Temple's bound with a proved gap for a 12-site piece of the triangular lattice in the Hubbard model

The sites, with one orbital each, lie on a triangular grid:

               1   2
 3   4   5   6   7   8   9
  10          11      12

The 17 nearest-neighbour bonds are 1–2, 3–4–…–9, 1–6, 1–7, 2–7, 2–8, 3–10, 4–10, 6–11, 7–11, 8–12 and 9–12. The Hamiltonian is H = −t Σ hᵢⱼ + U Σ nᵢ↑nᵢ↓, where hᵢⱼ = Σσ (c†ᵢσ cⱼσ + h.c.) hops along a bond. Here t = 1 and U = 6, so energies are in units of t.

With four electrons and total spin 0, this finite lattice model has 1,716 multiplets, with energies E₀ ≤ E₁ ≤ …. We bound E₀ from both sides, using only products of the Hamiltonian with vectors.

Bounds are rounded outwards: lower ones (including Temple's ρ) down, and upper ones (the mean energies) up. Differences and percentages come from the printed numbers.

Temple's inequality says that a state with mean energy m and variance σ² gives E₀ ≥ m − σ²/(ρ − m), provided that m < ρ ≤ E₁. It follows from ⟨(H − E₀)(H − ρ)⟩ ≥ 0. A Ritz value for E₁ is an upper bound, so it can't serve as ρ. But the repulsion is positive, so no level Eⱼ falls as U grows, and at U = 0 all are known. The one-electron levels are −3.372, −2.224, −1.941, −0.889, −0.313, 0.283, 1 (twice), 1.160, 1.367, 1.883 and 2.047. Listing their occupations from the lowest up, the free singlets begin:

level | occupations | energy
E₀ | 22 | −11.192
E₁ | 211 | −10.909
E₂ | 202 | −10.626
E₃ | 2101 | −9.857
E₄ | 121 | −9.761
E₅ | 2011 | −9.574

The free E₁ gives ρ = −10.909, but at U = 6 the best trial state has m = −10.078170, which is above it. So start from E₃ ≥ −9.857 and raise U in steps, with the start and the steps planned from the numerical low spectrum up to the final U. Eⱼ ≥ x means that at most j levels lie below x, so finding i of them in a window under x leaves at most j − i below the window, there and at all larger U. Residuals verify each value to 10⁻⁴ (0.02 s in all, without the planning).

U | known | eigenvalues found below that | conclusion
1.9 | E₃ ≥ −9.857 | −9.8763 | E₂ ≥ −9.877
3.8 | E₂ ≥ −9.877 | −9.8945 | E₁ ≥ −9.895

So ρ = −9.895 is valid at U = 6, whereas such a chain from E₂ is estimated to end near −10.64. The trial states are Lanczos vectors grown from the free ground singlet, which has Σ⟨nᵢ↑nᵢ↓⟩ = 0.02236 + 0.02369 + 2×0.04386 + 0.09973 + 0.01598 + 0.03404 + 0.07998 + 0.03168 + 2×0.00307 + 0.00630 = 0.40762, and so m ≈ −11.192 + 6×0.40762. The tridiagonal matrix begins with −8.75, 1.60, 7.17, 0.99, 0.15 on its diagonal and 3.36, 4.11, 8.43, 5.36 beside it. Lehmann's bound is Temple's for the vector of the same Krylov space that makes it highest. Widths are shares of the 1.33 that m gains in all.

Lanczos steps | m ≥ E₀ | σ² | ρ − m | Temple | width | Lehmann | width
0 | −8.746 | 11.3 | −1.149 | no bound | – | no bound | –
1 | −9.739 | 1.36 | −0.156 | no bound | – | no bound | –
2 | −9.826 | 0.387 | −0.069 | no bound | – | no bound | –
3 | −9.886 | 0.266 | −0.009 | no bound | – | no bound | –
4 | −9.9324 | 0.199 | 0.0374 | −15.3 | 404% | −13.3 | 253%
6 | −10.014 | 0.183 | 0.119 | −11.56 | 116% | −10.59 | 43%
8 | −10.055 | 0.0791 | 0.160 | −10.55 | 37% | −10.24 | 14%
10 | −10.0723 | 0.0283 | 0.1773 | −10.24 | 13% | −10.131 | 4.4%
12 | −10.0768 | 0.00697 | 0.1818 | −10.116 | 2.9% | −10.094 | 1.3%
15 | −10.07806 | 0.000564 | 0.18306 | −10.0812 | 0.24% | −10.0797 | 0.12%
20 | −10.078170 | 0.0000055 | 0.183170 | −10.078201 | 0.0023% | −10.078189 | 0.0014%

Taking E₀ ≈ −10.078170, after 10 steps the upper bound is off by 0.0059 and Temple's by 0.16. The inequality allows the admixed states to sit at ρ, 0.183 above E₀, while their typical excitation energy σ²/(m − E₀) is 0.0283/0.0059 ≈ 4.8. The numerical E₁ ≈ −9.582 in place of ρ would narrow Temple's last bracket by a factor of 2.71. Temple's last bound is −10.078201, and Lehmann's best gives −10.078189 ≤ E₀ ≤ −10.078170. This singlet is nondegenerate, with the next at least 0.183170 higher.